Five spin-polarized electrons on Haldane's sphere at 2l = 8 with Coulomb repulsion in the n = 1 level

N = 5 spin-polarized electrons share the 9 orbitals of one Landau level on a sphere, a finite shell with l = 4. That is the value 2l = 2 N − 2 of the composite-fermion liquid ν = 1/2 state. With n_m the number of pairs of angular momentum 2l − m (m odd), and Haldane's pseudopotentials V_m as coefficients,
H = 0.5826 n₁ + 0.4897 n₃ + 0.3884 n₅ + 0.3552 n₇.
These are the rounded values for 1/r (in units of e²/εℓ) in the n = 1 Landau level, with r the chord in magnetic lengths ℓ and radius √3. There is no neutralizing background. Bound the ground-state energy E.

Bounds are rounded outwards (lower ones down, upper ones up), and the certificate's constant down. Gaps come from the printed numbers.

The 4 numbers n_m ≥ 0 sum to 10. Spread evenly over the pair states they give 4.975028, the mean energy of all 126 states. The occupations 001111100 of the L_z orbitals give E ≤ 4.806635. An unrestricted determinant (50 ms) gives E ≤ 4.806635. The best vector in 12 occupation states (9 ms) gives E ≤ 4.728973. Gaps to the best upper bound are given as shares of the 0.246055 gained below that mean.

Minimizing ⟨H⟩ over mean n_m, under conditions that every state obeys, bounds E from below. The rank-k density multipole has the square G_k = 5 + 2 Σ R_k(m) n_m ≥ 0, where the 6j symbol in R_k(m) = 9(−1)^m{4 4 8−m; 4 4 k} makes it a polynomial in x = (8 − m)(9 − m)/40 − 1: R₁ = x, R₂ = (120 x² + 3 x − 40)/77. The four holes form h_m = n_m − (1/9) w_m ≥ 0 pairs in a channel of w_m states, so n₁ ≥ 5/3, n₃ ≥ 11/9, n₅ ≥ 7/9 and so on.
With G₁ alone, the minimum 4.678454 has n₁ = 45/11 and n₅ = 65/11, where R₁ ≈ 0.400, −0.700 and G₁ = 0. Dually, with rounded multipliers, every V_m ≥ 0.5119 + 0.1765 R₁, and Σ R_k n_m ≥ −2.5, so E ≥ 10·0.5119 − 2.5·0.1765 ≥ 4.677750.
With G₁, …, G₄ alone, the minimum 4.702448 has n₁ ≈ 4.40, n₃ ≈ 0.219, n₅ ≈ 3.62 and n₇ = 79/45, where R₄ ≈ −0.392, 0.290, −0.474, 0.500 and G₁ = G₃ = G₄ = 0. Dually, again with rounded multipliers, every V_m ≥ 0.5247 + 0.1826 R₁ + 0.0115 R₃ + 0.0240 R₄, so E ≥ 10·0.5247 − 2.5·0.2181 ≥ 4.701750.
Each row gives the bound, and the multipole that its minimum violates most, both from unrounded n_m.
conditions | E ≥ | gap | worst multipole | time
G_k, k ≤ 1 | 4.678454 | 21% | G₄ = −3.8 | <1 ms
G_k, k ≤ 2 | 4.678454 | 21% | G₄ = −3.8 | <1 ms
G_k, k ≤ 3 | 4.678454 | 21% | G₄ = −3.8 | <1 ms
G_k, k ≤ 4 | 4.702448 | 11% | all ≥ 0 | <1 ms
all G_k, holes | 4.716294 | 5.2% | all ≥ 0 | <1 ms
Onsager's choice, subtracting the potential's own multipole expansion, gives 4.176450 (gap 225%).

A rounded certificate for the full linear program subtracts
0.0879 G₁ + 0.0055 G₄ + 0.0138 h₃
from H, leaving the constant −0.45013334 and pair energies ≥ 0.51658769. So E ≥ 10·0.51658769 − 0.45013334 ≥ 4.715743. The best trial state's excess of 0.013230 over that sits, by unrounded values, in h₃ (58%) and G₄ (38%), with the other 4% in smaller terms. The unrounded certificate, which isn't printed, proves the stronger 4.716294.

For cubic O, O†O + OO† has no three-body part, so it constrains the n_m too. Its positivity for O = a†a†a† (T1: 7 blocks up to 2×2, 20 ms) gives 4.728972 (gap 0.00041%). Adding O = a†a†a (T2: 11 blocks up to 4×4, 30 ms) leaves the bound as it is. In all, 4.728972 ≤ E ≤ 4.728973, with the lower bound from the run with T1, whose own certificate isn't printed.

The mean n_m at each optimum, and the structure factor from all the unrounded n_m (uncertified):
m | x | spread evenly | linear program | + T1, T2 | best trial
1 | 0.40 | 4.17 | 3.82 | 3.61 | 3.61
3 | −0.25 | 3.06 | 1.22 | 1.78 | 1.78
5 | −0.70 | 1.94 | 3.94 | 3.55 | 3.55
7 | −0.95 | 0.83 | 1.02 | 1.07 | 1.07
G_k/5 for k = 1, …, 8, linear program: 0, 1.09, 0.48, 0, 0.98, 0.94, 0.26, 0.26.
+ T1, T2: 0.00, 1.00, 0.55, 0.18, 0.87, 0.82, 0.31, 0.28.
Best trial: 0.00, 1.00, 0.55, 0.18, 0.87, 0.82, 0.31, 0.28.

Adding ⟨H⟩ ≤ 4.728998 (just above the upper bound) and extremizing each quantity proves that every ground state has 3.60 ≤ ⟨n₁⟩ ≤ 3.61, 1.77 ≤ ⟨n₃⟩ ≤ 1.78, 4.98 ≤ ⟨G₂⟩ ≤ 4.99 and G₁ ≤ 0.0003. As L(L + 1) = 20 G₁, its angular momentum is L = 0, out of a possible 10.